Random pinning in a harmonic triangular bilayer: the zero-point energy

Atoms of mass 1 on the infinite triangular bilayer (one layer directly above the other) have one displacement x each. A site has 6 in-plane bonds and 1 interlayer bond. A bond costs ½K(x_i − x_j)², with K = 1 (in-plane) and 1 (interlayer), and each site has a tether x². Independently, with probability 1/4, each tether has its stiffness multiplied by 16.
Bound the quantum ground-state energy per atom, e, with ħ = 1.

Bounds and ranges, including those in percent, are rounded outwards (lower ends down, upper ends up). Gaps and other percentages come from the printed bounds.

Let ξ = 1 or 16 be the factor on a tether's stiffness, so that ξ_k = ⟨ξᵏ⟩ = 19/4, 259/4, 4099/4, 65539/4. With D the force-constant matrix in mass-weighted coordinates, e = ½ tr √D per atom. This is 1.480361 to 1.480362 if every ξ = 1, and 3.120655 to 3.120656 if every ξ = 16. It is jointly concave in the ξ's and, as a trace norm, jointly convex in their square roots. By Jensen's inequality, the uniform crystal with ξ = 19/4 gives e ≤ 2.024, and that with ξ = 49/16 = ⟨√ξ⟩² gives e ≥ 1.801. Raising one ξ lowers D^(−1/2), and with it the slope of e in any other, so e is also concave in the probability. Two pure domains thus give e ≥ 3/4 × 1.480361 + 1/4 × 3.120655 ≥ 1.890.

At most μ₀ = 1 mode per atom can have ω > 0. The moments μ_k = tr Dᵏ per atom are sums over closed walks on the atoms. Staying has the weight (7 + 2ξ)/m, and stepping along a bond −K/m. Using one tether j times brings a factor ξ_j:
μ₁ = 7 + 2ξ₁ = 33/2
μ₂ = 56 + 28ξ₁ + 4ξ₂ = 448
μ₃ = 478 + 336ξ₁ + 84ξ₂ + 8ξ₃ = 15711
μ₄ = 4250 + 3824ξ₁ + 1288ξ₂ + 56ξ₁² + 224ξ₃ + 16ξ₄ = 1197551/2

Now 2e sums ω over the modes, and μ_k sums ω²ᵏ. By Hölder's inequality, e ≤ ½√(μ₀μ₁) ≤ 2.0311 and e ≥ ½√(μ₁³/μ₂) ≥ 1.5832. Polynomials that are nonnegative for ω ≥ 0 and have no odd power beyond ω, summed over the modes, do better:
(ω − 3)²(ω − 6)²(ω² + 18ω + 99) = ω⁶ − 108ω⁴ + 6075ω² − 26244ω + 32076 ≥ 0, so 52488e ≤ 32076μ₀ + 6075μ₁ − 108μ₂ + μ₃, or e ≤ 1.8984.
ω(ω − 3)²(ω − 6)²(11ω³ + 198ω² + 1251ω + 2916) = 11ω⁸ − 1026ω⁶ + 33291ω⁴ − 539460ω² + 944784ω ≥ 0, so 1889568e ≥ 539460μ₁ − 33291μ₂ + 1026μ₃ − 11μ₄, or e ≥ 1.8626.

Such polynomials with n double roots need the moments up to μ_2n, and the best roots are Gauss nodes. The moments are exact, from an expansion in the fluctuations of ξ with the listed number of terms.
n | μ_2n/μ_(2n−1) | terms | e ≥ | e ≤ | gap/upper bound | seconds from n − 1 to n
2 | 38.1 | 41 | 1.8758 | 1.8976 | 1.1% | 0.002
3 | 39.3 | 163 | 1.8856 | 1.8936 | 0.42% | 0.003
4 | 39.4 | 626 | 1.89189 | 1.89296 | 0.057% | 0.004
5 | 39.5 | 2324 | 1.89249 | 1.89285 | 0.019% | 0.01
6 | 39.6 | 8471 | 1.892758 | 1.892834 | 0.0040% | 0.03
8 | 39.7 | 108203 | 1.892822 | 1.892829 | 0.00037% | 0.6
In all, 1.892822 ≤ e ≤ 1.892829.

The random mixture lies 0.126% to 0.127% above two pure domains. At other probabilities, with n = 9:
probability | μ₁ | μ₂ | e ≥ | e ≤ | excess over domains
0.1 | 12 | 232 | 1.645583 | 1.645587 | 0.072% to 0.073%
0.5 | 24 | 808 | 2.303516 | 2.303517 | 0.130% to 0.131%
0.75 | 31.5 | 1168 | 2.712726 | 2.712727 | 0.079% to 0.080%
0.9 | 36 | 1384 | 2.957627 | 2.957628 | 0.033% to 0.034%